Three-spin clusters in a Heisenberg magnet on an infinite orthogonal-dimer chain

Site i has spin sᵢ and spin vector Sᵢ (ħ = 1). H is the sum of h over all shifts of the site numbers by multiples of 4. Enclose the ground-state energy per cell, e₀, for
  (a) h = −S₁·S₂ + 3S₁·S₃ + 3S₂·S₃ + 3S₂·S₄ − S₃·S₄ − S₄·S₅, with all spins 1/2
  (b) h = 3S₁·S₂ + 3S₁·S₃ + 2S₂·S₃ + S₂·S₄ + S₃·S₄ + S₄·S₅, with all spins 1/2
  (c) h = S₁·S₂ + S₁·S₃ − S₂·S₃ + S₂·S₄ + S₃·S₄ + S₄·S₅, with all spins 1/2
  (d) h = 3S₁·S₂ + 3S₁·S₃ + 4S₂·S₃ + 2S₂·S₄ + 2S₃·S₄ + 3S₄·S₅, with all spins 1/2

Bounds are rounded outwards (lower ones down, upper ones up). Percentages come from the rounded numbers as printed.

(a) Giving each term its own lowest eigenvalue, e₀ ≥ −15/2. On the doublets of three spins ½, the swaps 2Sᵢ·Sⱼ + ½ act as reflections in mirrors 60° apart. So a cluster with couplings u, v, w has the levels −(u + v + w)/4 ± R/2, with R² = u² + v² + w² − uv − uw − vw, and a quartet at (u + v + w)/4. Translates of a term count as the same term. Split h into these parts:
  −S₁·S₂ + (5/2)S₁·S₃ + (4/3)S₂·S₃ has R² = 1 + 25/4 + 16/9 + 5/2 + 4/3 − 10/3 = 343/36, minimum −17/24 − 7√7/12
  (5/3)S₂·S₃ + 3S₂·S₄ − S₃·S₄ has R² = 25/9 + 9 + 1 − 5 + 5/3 + 3 = 112/9, minimum −11/12 − 2√7/3
  −S₄·S₅ + (1/2)S₅·S₇ has R² = 1 + 1/4 + 1/2 = 7/4, minimum 1/8 − √7/4
The shared terms add up: 5/2 + 1/2 = 3 for S₁·S₃; 4/3 + 5/3 = 3 for S₂·S₃. So e₀ ≥ −3/2 − 3√7/2 ≥ −5.4687.

For an upper bound, take the state, repeated every four sites, with
  S₁ + S₂ (spin 1) and S₃ + S₄ (spin 1) coupled to spin 0, with scalar product −2
In a group of sites at its largest spin p, Sᵢ acts as sᵢ/p times the group's spin, and an inner bond gives sᵢsⱼ. A bond between separate factors of the state gives ⟨Sᵢᶻ⟩⟨Sⱼᶻ⟩. This gives ⟨h⟩ = −1/4 + 3·(−1/2) + 3·(−1/2) + 3·(−1/2) − 1/4 = −5.

Hence −5.4687 ≤ e₀ ≤ −5, a gap of 9.4% of the trial energy's depth below the spectrum's mean (at 0). A ring of 12 sites gives −5.282 (uncertified).

(b) Term by term, e₀ ≥ −33/4. Split h into these parts:
  2S₁·S₂ + 2S₁·S₃ + 2S₂·S₃ has R² = 4 + 4 + 4 − 4 − 4 − 4 = 0, minimum −3/2
  S₁·S₂ + S₂·S₄ has R² = 1 + 1 − 1 = 1, minimum −1
  (1/2)S₁·S₃ + (1/2)S₃·S₄ has R² = 1/4 + 1/4 − 1/4 = 1/4, minimum −1/2
  (1/2)S₃·S₄ + (1/2)S₄·S₅ has R² = 1/4, minimum −1/2
  (1/2)S₄·S₅ + (1/2)S₅·S₇ has R² = 1/4, minimum −1/2
Here 2 + 1 = 3 for S₁·S₂; 2 + 1/2 + 1/2 = 3 for S₁·S₃; 1/2 + 1/2 = 1 for S₃·S₄, S₄·S₅. So e₀ ≥ −4.

For an upper bound, take the state, repeated every four sites, with
  S₁ + S₄ (spin 1) and S₂ + S₃ (spin 1) coupled to spin 0, with scalar product −2
This gives ⟨h⟩ = 3·(−1/2) + 3·(−1/2) + 2·(1/4) − 1/2 − 1/2 = −7/2 = −3.5.

Hence −4 ≤ e₀ ≤ −3.5, a gap of 14% of the trial energy's depth below the spectrum's mean (at 0). A ring of 12 sites gives −3.543.

(c) Term by term, e₀ ≥ −4. Split h into these parts:
  (1/4)S₁·S₂ + (1/4)S₁·S₃ − S₂·S₃ has R² = 1/16 + 1/16 + 1 − 1/16 + 1/4 + 1/4 = 25/16, minimum −1/2
  (3/4)S₁·S₂ + (3/4)S₂·S₄ has R² = 9/16 + 9/16 − 9/16 = 9/16, minimum −3/4
  (1/2)S₁·S₃ + (1/2)S₃·S₄ has R² = 1/4, minimum −1/2
  (1/4)S₂·S₄ + (1/4)S₄·S₅ has R² = 1/16 + 1/16 − 1/16 = 1/16, minimum −1/4
  (1/2)S₃·S₄ + (1/2)S₄·S₅ has R² = 1/4, minimum −1/2
  (1/4)S₄·S₅ + (1/4)S₅·S₇ has R² = 1/16, minimum −1/4
Here 1/4 + 3/4 = 1 for S₁·S₂; 1/4 + 1/2 + 1/4 = 1 for S₁·S₃, S₄·S₅; 3/4 + 1/4 = 1 for S₂·S₄; 1/2 + 1/2 = 1 for S₃·S₄. So e₀ ≥ −11/4 = −2.75.

For an upper bound, take the state, repeated every four sites, with
  S₂ + S₃ (spin 1) and S₁ + S₄ (spin 1) coupled to spin 0, with scalar product −2
This gives ⟨h⟩ = −1/2 − 1/2 − 1/4 − 1/2 − 1/2 = −9/4 = −2.25.

Hence −2.75 ≤ e₀ ≤ −2.25, a gap of 22% of the trial energy's depth below the spectrum's mean (at 0). A ring of 12 sites gives −2.336.

(d) Term by term, e₀ ≥ −51/4. Split h into these parts:
  3S₁·S₂ + 3S₁·S₃ + 3S₂·S₃ has R² = 9 + 9 + 9 − 9 − 9 − 9 = 0, minimum −9/4
  S₂·S₃ + S₂·S₄ + S₃·S₄ has R² = 1 + 1 + 1 − 1 − 1 − 1 = 0, minimum −3/4
  S₂·S₄ + (3/2)S₄·S₅ has R² = 1 + 9/4 − 3/2 = 7/4, minimum −5/8 − √7/4
  S₃·S₄ + (3/2)S₄·S₅ has R² = 7/4, minimum −5/8 − √7/4
Here 3 + 1 = 4 for S₂·S₃; 1 + 1 = 2 for S₂·S₄, S₃·S₄; 3/2 + 3/2 = 3 for S₄·S₅. So e₀ ≥ −17/4 − √7/2 ≥ −5.5729.

For an upper bound, take the state, repeated every four sites, with
  the singlets S₂·S₃ = S₄·S₅ = −3/4
This gives ⟨h⟩ = 4·(−3/4) + 3·(−3/4) = −21/4 = −5.25.

Hence −5.5729 ≤ e₀ ≤ −5.25, a gap of 6.2% of the trial energy's depth below the spectrum's mean (at 0). A ring of 12 sites gives −5.250.